Six strictly correlated electrons in a super-Gaussian cloud with an exponential core

In continuous three-dimensional space, six electrons have a density ρ that is the sum of a part ∝ exp(−2r), holding 1.5, and a part ∝ exp(−r³/27), holding 4.5. Pairs at distance d repel with w = 1/d. V is the least mean repulsion of any plan, a joint distribution of the 6 positions with density ρ.

Bounds on V are rounded outwards (lower ones down, upper ones up), and percentages come from the printed numbers unless stated otherwise. Each ⟨1/r⟩_k is rounded up.

A simple plan puts electron k in the k-th concentric shell of unit charge, in a random direction. By Newton's theorem it sees the inner ones as central charges, so V ≤ Σ(k − 1)⟨1/r⟩_k ≤ 1·0.650 + 2·0.478 + 3·0.385 + 4·0.319 + 5·0.251 ≤ 5.30.

Upper bounds. The mean number N(r) within r is 1, 2, … at r = 1.25, 1.84, 2.36, 2.86, 3.47. Cut ρ into 2400 thin shells of equal weight, deal them into 400 equally likely configurations, optimize each one's angles and rotate it at random. Placing electrons at N(r) = t, 1 + t, 2 + t, … for 0 < t < 1 gives V ≤ 4.3029, the zigzag t, 2 − t, 2 + t, 4 − t, 4 + t, … gives 4.2694, and annealing the deal gives 4.2654 (5 s).

Lower bounds. Suppose w ≥ g = u(r) + u(r′) + Σ_{l≤L} K_l(r, r′) P_l(cos θ) at all radii and mutual angles θ, where each kernel K_l is positive semidefinite. Summed over all pairs and self-pairs, its term is a sum of squared multipole moments, which average at least those of ρ (zero for l > 0). So V ≥ 5∫ρu + ½∬ρρK₀ − ½Σ∫ρK_l(r, r). A semidefinite program finds g in 18 radial splines, and interval arithmetic checks it everywhere, lowering it slightly where needed. Gaps to the best plan are relative to its repulsion:
L | unknowns | V ≥ | gap | time | g at r = r′ = 2.4
0 | 171 | 3.4454 | 19% | 5 s | 0.208
1 | 342 | 4.2109 | 1.3% | 7 s | 0.291 + 0.109 cos θ
2 | 513 | 4.2573 | 0.19% | 9 s | 0.312 + 0.140 cos θ + 0.036 P₂
3 | 684 | no gain | 0.19% | 9 s | 0.312 + 0.140 cos θ + 0.036 P₂
4 | 855 | no gain | 0.19% | 13 s | 0.312 + 0.140 cos θ + 0.036 P₂
Terms of g under 0.0005 in size are left out.

So 4.2573 ≤ V ≤ 4.2654. What follows is uncertified. In the best plan, multipole fluctuations account for 11% of the unrounded gap (l = 1) and 24% (l = 2). The rest is any other l, w − g on the plan's pairs, and discretization.

The bound's derivative approximates the Kantorovich potential v = δV/δρ; a trap −v would balance the repulsion. The last three columns are averages over the best plan, for an electron at r and for the count within r:
r | N(r) | ρ | v − v(4.4) | r² × outward force | distance to nearest neighbour | count's variance
0.58 | 0.20 | 0.19 | 1.17 | 0.08 | 2.3 | 0.16
0.96 | 0.60 | 0.11 | 1.06 | 0.30 | 2.3 | 0.24
1.3 | 1.07 | 0.072 | 0.947 | 0.63 | 2.3 | 0.07
1.7 | 1.74 | 0.049 | 0.795 | 1.11 | 2.3 | 0.19
1.9 | 2.11 | 0.042 | 0.718 | 1.39 | 2.5 | 0.24
2.2 | 2.69 | 0.033 | 0.606 | 1.78 | 2.6 | 0.33
2.5 | 3.29 | 0.026 | 0.500 | 2.14 | 2.8 | 0.53
2.8 | 3.88 | 0.019 | 0.401 | 2.47 | 2.8 | 0.11
3 | 4.25 | 0.016 | 0.340 | 2.67 | 2.9 | 0.38
3.4 | 4.90 | 0.0098 | 0.227 | 3.04 | 3.3 | 0.54
3.8 | 5.38 | 0.0055 | 0.128 | 3.36 | 3.5 | 0.30
4.4 | 5.80 | 0.0018 | 0 | 3.73 | 4.1 | 0.16

How closely the rounded series for g follow w at r = r′ = 2.4:
θ | w | L = 1 | L = 2 | L = 4
15° | 1.596 | 0.396 | 0.480 | 0.480
30° | 0.805 | 0.385 | 0.456 | 0.456
45° | 0.544 | 0.368 | 0.420 | 0.420
60° | 0.417 | 0.346 | 0.378 | 0.378
75° | 0.342 | 0.319 | 0.334 | 0.334
90° | 0.295 | 0.291 | 0.294 | 0.294
105° | 0.263 | 0.263 | 0.261 | 0.261
120° | 0.241 | 0.237 | 0.238 | 0.238
150° | 0.216 | 0.197 | 0.213 | 0.213
180° | 0.208 | 0.182 | 0.208 | 0.208

Each program's dual is a relaxed pair distribution. In any plan 6 + 2⟨Σ_{i<j} P_l(cos θ)⟩ is a mean square, but these distributions need to keep it nonnegative only for l ≤ L:
l | L = 1 | L = 2 | L = 4 | plan
1 | 0.3 | 0.4 | 0.4 | 0.4
2 | −4 | 0.5 | 0.5 | 0.3
3 | 12 | 5 | 5 | 2.7
4 | 11 | 14 | 14 | 15
5 | 1.0 | 0.6 | 0.7 | 2.8
6 | 6 | 7 | 7 | 5

Some of the plan's configurations, as radii and angles from the outermost, with their repulsion before rounding:
3.0 at 0°, 3.0 at 89°, 2.8 at 89°, 2.7 at 171°, 1.8 at 94°, 0.44 at 79°: repulsion 4.32
3.5 at 0°, 3.5 at 94°, 2.4 at 87°, 2.3 at 166°, 1.7 at 93°, 0.69 at 65°: repulsion 4.29
3.8 at 0°, 3.7 at 98°, 2.3 at 86°, 2.2 at 169°, 1.6 at 88°, 0.88 at 65°: repulsion 4.26
4.4 at 0°, 3.3 at 99°, 2.5 at 88°, 1.9 at 173°, 1.4 at 80°, 1.0 at 63°: repulsion 4.24
4.1 at 0°, 3.7 at 101°, 2.2 at 85°, 2.0 at 175°, 1.3 at 77°, 1.2 at 74°: repulsion 4.24